Four particles of charge −1 and one of charge 1 in a parabolic dot, at coupling 0.3

In the 3D continuum and in oscillator units, H = Σ (pᵢ² + rᵢ²)/2 + 0.3Σ qᵢqⱼ/rᵢⱼ, with each pair counted once, q = −1 for four particles and q = 1 for one, and no exchange symmetry imposed. Bound the lowest energy E.

Final and intermediate bounds are rounded outwards (lower ones down, upper ones up). Gaps come from the printed numbers.

1. Hall and Post's identity. Σ pᵢ² = ((Σ pᵢ)² + Σ (pᵢ − pⱼ)²)/5, and the same holds for positions. A pair has r = rᵢⱼ, −i∇ = (pᵢ − pⱼ)/2 and g = (5/2)qᵢqⱼ times the coupling. H is the centre of mass, at 3/2, plus 2/5 of a sum over pairs of h = −∇² + r²/4 + g/r, with g = 0.75 for six −− pairs and −0.75 for four +− pairs. Replacing each h by its lowest level bounds E from below. That is an s level, so only s levels count here. At g = 0 the first two are 3/2 and 7/2. In the first, ⟨1/r⟩ = √(2/π), which is between 0.79788 and 0.79789, ⟨r⟩ is twice that, and 1/r has the variance 1 − 2/π < 0.3634.

2. Shared kinetic energy and Bazley. An attraction can take a share t of the kinetic energy, which makes a hydrogen atom at −g²/(4t) and leaves an oscillator scaled by √(1 − t). By Cauchy–Schwarz, a repulsion lifts the lowest level by at least g/⟨r⟩, up to the next s level (Bazley).
g = 0.75: h ≥ 1.5 + min(0.75/(2·0.79789), 2) ≥ 1.96998
g = −0.75: h ≥ 1.5·√0.6 − 0.75²/(4·0.4) ≥ 0.81033
So E ≥ 3/2 + 2.4·1.96998 + 1.6·0.81033 ≥ 7.5244.

3. Temple's inequality. In the ground state at g = 0, h has the mean 3/2 + g√(2/π) and the variance g²(1 − 2/π). If the mean is below the second s level, the lowest is at least mean − variance/(second − mean). A repulsion only raises levels, and for an attraction, Weyl's inequality bounds the second s level by the oscillator's second plus the atom's first.
g = 0.75: the second s level is at least 3.5, and the mean is between 2.09841 and 2.09842, so h ≥ 2.09841 − 0.3634·0.75²/(3.5 − 2.09842) ≥ 1.95256, and step 2's value stays.
g = −0.75: the second s level is at least 3.5·√0.74 − 0.75²/(4·0.26) ≥ 2.469, and the mean is between 0.90158 and 0.90159, so h ≥ 0.90158 − 0.3634·0.75²/(2.469 − 0.90159) ≥ 0.77116, and step 2's value stays.
So Temple's inequality gains nothing here.

4. A squeezed Gaussian. Any state's mean energy bounds E from above. Take the ground state without charges, and multiply the variance of each relative (Jacobi) mode by some u, which makes its energy 0.75(u + 1/u). A pair whose variance is multiplied by s has ⟨1/r⟩ = √(2/π)/√s. A like pair has its group's factor. The variance of a +− pair comes from each particle's offset from its group's centre, with the share (n − 1)/(2n) for a group of n, and the rest from the centres' separation. Take u = 1.1 for the three modes within the negative charges and 0.83 for the motion of one sign against the other. A +− pair's variance is then multiplied by (3/8)·1.1 + (5/8)·0.83 = 0.93125.
The relative oscillators give 0.75·(3·(1.1 + 1/1.1) + 0.83 + 1/0.83) ≤ 6.04657, and the charges 0.3·√(2/π)·(6/√1.1 − 4/√0.93125) ≤ 0.37719. So E ≤ 3/2 + 6.04657 + 0.37719 ≤ 7.9238.

Result: 7.5244 ≤ E ≤ 7.9238. The gap is 41.7% of the attraction in the free ground state, 4·0.3·√(2/π) ≈ 0.957. So the charges raise the energy from 15/2.

Second case. H = Σ (pᵢ² + rᵢ²)/2 + 0.4Σ qᵢqⱼ/rᵢⱼ, with each pair counted once, q = −1 for four particles and q = 1 for one, and no exchange symmetry imposed.

1. Hall and Post's identity. H is the centre of mass, at 3/2, plus 2/5 of a sum over pairs of h = −∇² + r²/4 + g/r, with g = 1 for six −− pairs and −1 for four +− pairs.

2. Shared kinetic energy and Bazley.
g = 1: h ≥ 1.5 + min(1/(2·0.79789), 2) ≥ 2.12665
g = −1: h ≥ 1.5·√0.5 − 1²/(4·0.5) ≥ 0.56066
So E ≥ 3/2 + 2.4·2.12665 + 1.6·0.56066 ≥ 7.5010.

3. Temple's inequality.
g = 1: the second s level is at least 3.5, and the mean is between 2.29788 and 2.29789, so h ≥ 2.29788 − 0.3634·1²/(3.5 − 2.29789) ≥ 1.99557, and step 2's value stays.
g = −1: the second s level is at least 3.5·√0.66 − 1²/(4·0.34) ≥ 2.108, and the mean is between 0.70211 and 0.70212, so h ≥ 0.70211 − 0.3634·1²/(2.108 − 0.70212) ≥ 0.44362, and step 2's value stays.
So Temple's inequality gains nothing here.

4. A squeezed Gaussian. Take u = 1.14 for the three modes within the negative charges and 0.8 for the motion of one sign against the other. A +− pair's variance is then multiplied by (3/8)·1.14 + (5/8)·0.8 = 0.9275.
The relative oscillators give 0.75·(3·(1.14 + 1/1.14) + 0.8 + 1/0.8) ≤ 6.07619, and the charges 0.4·√(2/π)·(6/√1.14 − 4/√0.9275) ≤ 0.46792. So E ≤ 3/2 + 6.07619 + 0.46792 ≤ 8.0442.

Result: 7.5010 ≤ E ≤ 8.0442. The gap is 42.4% of the attraction in the free ground state, 4·0.4·√(2/π) ≈ 1.28. So the charges raise the energy from 15/2.

Third case. H = Σ (pᵢ² + rᵢ²)/2 + 0.56Σ qᵢqⱼ/rᵢⱼ, with each pair counted once, q = −1 for four particles and q = 1 for one, and no exchange symmetry imposed.

1. Hall and Post's identity. H is the centre of mass, at 3/2, plus 2/5 of a sum over pairs of h = −∇² + r²/4 + g/r, with g = 1.4 for six −− pairs and −1.4 for four +− pairs.

2. Shared kinetic energy and Bazley.
g = 1.4: h ≥ 1.5 + min(1.4/(2·0.79789), 2) ≥ 2.3773
g = −1.4: h ≥ 1.5·√0.4 − 1.4²/(4·0.6) ≥ 0.1320
So E ≥ 3/2 + 2.4·2.3773 + 1.6·0.1320 ≥ 7.416.

3. Temple's inequality.
g = 1.4: the second s level is at least 3.5, and the mean is between 2.6170 and 2.6171, so h ≥ 2.6170 − 0.3634·1.4²/(3.5 − 2.6171) ≥ 1.8102, and step 2's value stays.
g = −1.4: the second s level is at least 3.5·√0.55 − 1.4²/(4·0.45) ≥ 1.506, and the mean is between 0.3829 and 0.3830, so h ≥ 0.3829 − 0.3634·1.4²/(1.506 − 0.3830) ≥ −0.2514, and step 2's value stays.
So Temple's inequality gains nothing here.

4. A squeezed Gaussian. Take u = 1.2 for the three modes within the negative charges and 0.7 for the motion of one sign against the other. A +− pair's variance is then multiplied by (3/8)·1.2 + (5/8)·0.7 = 0.8875.
The relative oscillators give 0.75·(3·(1.2 + 1/1.2) + 0.7 + 1/0.7) ≤ 6.1715, and the charges 0.56·√(2/π)·(6/√1.2 − 4/√0.8875) ≤ 0.5502. So E ≤ 3/2 + 6.1715 + 0.5502 ≤ 8.222.

Result: 7.416 ≤ E ≤ 8.222. The gap is 45.0% of the attraction in the free ground state, 4·0.56·√(2/π) ≈ 1.79. That leaves open whether the charges raise or lower the energy from 15/2.